The fourth gap of the optical superlattice 6 cos 4x − 5 cos 6x

An atom on the infinite line has H = −d²/dx² + V with V = 6 cos 4x − 5 cos 6x, of period π, in recoil units. Bound the gap between bands 4 and 5.

Bounds are rounded outwards (lower ones down, upper ones up). Percentages, and bounds on the gap for this V, come from the printed numbers.

V is even, so by Floquet theory gap n lies between the levels aₙ and bₙ that grow out of cos nx and sin nx. Here they are a₄ and b₄, of period π. Subdividing the period proves V ≥ v = −8.93, against −11 from the amplitudes alone.

a₄ is the third level among 1, cos 2x, cos 4x, …, where
V × 1 = 6 cos 4x − 5 cos 6x
V cos 2x = 3 cos 2x − 2.5 cos 4x + 3 cos 6x − 2.5 cos 8x
V cos 4x = 3 − 2.5 cos 2x + 3 cos 8x − 2.5 cos 10x
V cos 6x = −2.5 + 3 cos 2x + 3 cos 10x − 2.5 cos 12x
V cos 8x = −2.5 cos 2x + 3 cos 4x + 3 cos 12x − 2.5 cos 14x
Twice the mean of f(H − E)g, for f and g up to cos 8x, is the matrix

  [−2E, 0, 6, −5, 0]
  [0, 7 − E, −2.5, 3, −2.5]
  [6, −2.5, 16 − E, 0, 3]
  [−5, 3, 0, 36 − E, 0]
  [0, −2.5, 3, 0, 64 − E]

At E = 17.26 its pivots in Gaussian elimination (exact in sign) are −34.5, −10.3, 0.392, 13.8 and −0.0681. As three are negative, min–max gives a₄ < 17.26. On the omitted waves H − E ≥ q² + v − E, where q ≥ 10 is the wave number. So the Schur complement is at least the matrix minus Σ uuᵀ/(q² + v − E), with u each wave's column of couplings. For the lower bound take E = 17.194:

omitted | u | denominator
cos 10x | (0, 0, −2.5, 3, 0) | 100 − 8.93 − 17.194 = 73.876
cos 12x | (0, 0, 0, −2.5, 3) | 144 − 8.93 − 17.194 = 117.876
cos 14x | (0, 0, 0, 0, −2.5) | 196 − 8.93 − 17.194 = 169.876

The entries that change are
(3, 3): −1.194 − 6.25/73.876 ≈ −1.2786
(3, 4): 0 + 7.5/73.876 ≈ 0.1015
(4, 4): 18.806 − 9/73.876 − 6.25/117.876 ≈ 18.6312
(4, 5): 0 + 7.5/117.876 ≈ 0.0636
(5, 5): 46.806 − 9/117.876 − 6.25/169.876 ≈ 46.6929

The pivots become −34.4, −10.2, 0.381, 14.3 and 0.130. As only two are negative, a₄ ≥ 17.194.

b₄ is the second level among sin 2x, sin 4x, sin 6x, …, where
V sin 2x = −3 sin 2x + 2.5 sin 4x + 3 sin 6x − 2.5 sin 8x
V sin 4x = 2.5 sin 2x + 3 sin 8x − 2.5 sin 10x
V sin 6x = 3 sin 2x + 3 sin 10x − 2.5 sin 12x
V sin 8x = −2.5 sin 2x + 3 sin 4x + 3 sin 12x − 2.5 sin 14x
V sin 10x = −2.5 sin 4x + 3 sin 6x + 3 sin 14x − 2.5 sin 16x
Up to sin 10x the matrix is

  [1 − E, 2.5, 3, −2.5, 0]
  [2.5, 16 − E, 0, 3, −2.5]
  [3, 0, 36 − E, 0, 3]
  [−2.5, 3, 0, 64 − E, 0]
  [0, −2.5, 3, 0, 100 − E]

At E = 16.18 its pivots are −15.2, 0.232, 19.4, 17.5 and −0.0706. As two are negative, b₄ < 16.18. For the lower bound take E = 16.179:

omitted | u | denominator
sin 12x | (0, 0, −2.5, 3, 0) | 144 − 8.93 − 16.179 = 118.891
sin 14x | (0, 0, 0, −2.5, 3) | 196 − 8.93 − 16.179 = 170.891
sin 16x | (0, 0, 0, 0, −2.5) | 256 − 8.93 − 16.179 = 230.891

The entries that change are
(3, 3): 19.821 − 6.25/118.891 ≈ 19.7684
(3, 4): 0 + 7.5/118.891 ≈ 0.0631
(4, 4): 47.821 − 9/118.891 − 6.25/170.891 ≈ 47.7087
(4, 5): 0 + 7.5/170.891 ≈ 0.0439
(5, 5): 83.821 − 9/170.891 − 6.25/230.891 ≈ 83.7413

The pivots become −15.2, 0.233, 19.3, 17.5 and 0.593. As only one is negative, b₄ ≥ 16.179.

So 1.014 ≤ a₄ − b₄ ≤ 1.081. With other numbers of waves in each sector:

waves | b₄ | a₄ | uncertainty/gap | time
3 | [16.13, 16.40] | [17.04, 17.62] | 83% | 2 ms
4 | [16.170, 16.258] | [17.13, 17.51] | 46% | 2 ms
5 | [16.17955, 16.17994] | [17.194, 17.260] | 6.5% | 2 ms
6 | [16.17955, 16.17988] | [17.2013, 17.2030] | 0.20% | 2 ms
7 | [16.179574, 16.179598] | [17.20141, 17.20183] | 0.043% | 2 ms
8 | [16.17957493, 16.17957508] | [17.201435, 17.201450] | 0.0015% | 2 ms
9 | [16.17957493, 16.17957498] | [17.20143551, 17.20143605] | 5.8×10⁻⁵% | 2 ms

The gap therefore lies in [1.02186053, 1.02186112].

Perturbatively, a₄ − b₄ is about twice the amplitude for scattering from wave number −4 to 4. Keeping only forward steps:
−4 → 0 → 4: 3×3/16 ≈ 0.563
Twice that is about 1.13, which is 1.11 times the true value.

Changing one amplitude:

amplitude of cos 6x | a₄ − b₄
5 | [1.02, 1.03]
0 | [1.06, 1.07]
−2.5 | [1.05, 1.06]
−5 | [1.02, 1.03]
−10 | [0.899, 0.900]
−15 | [0.707, 0.708]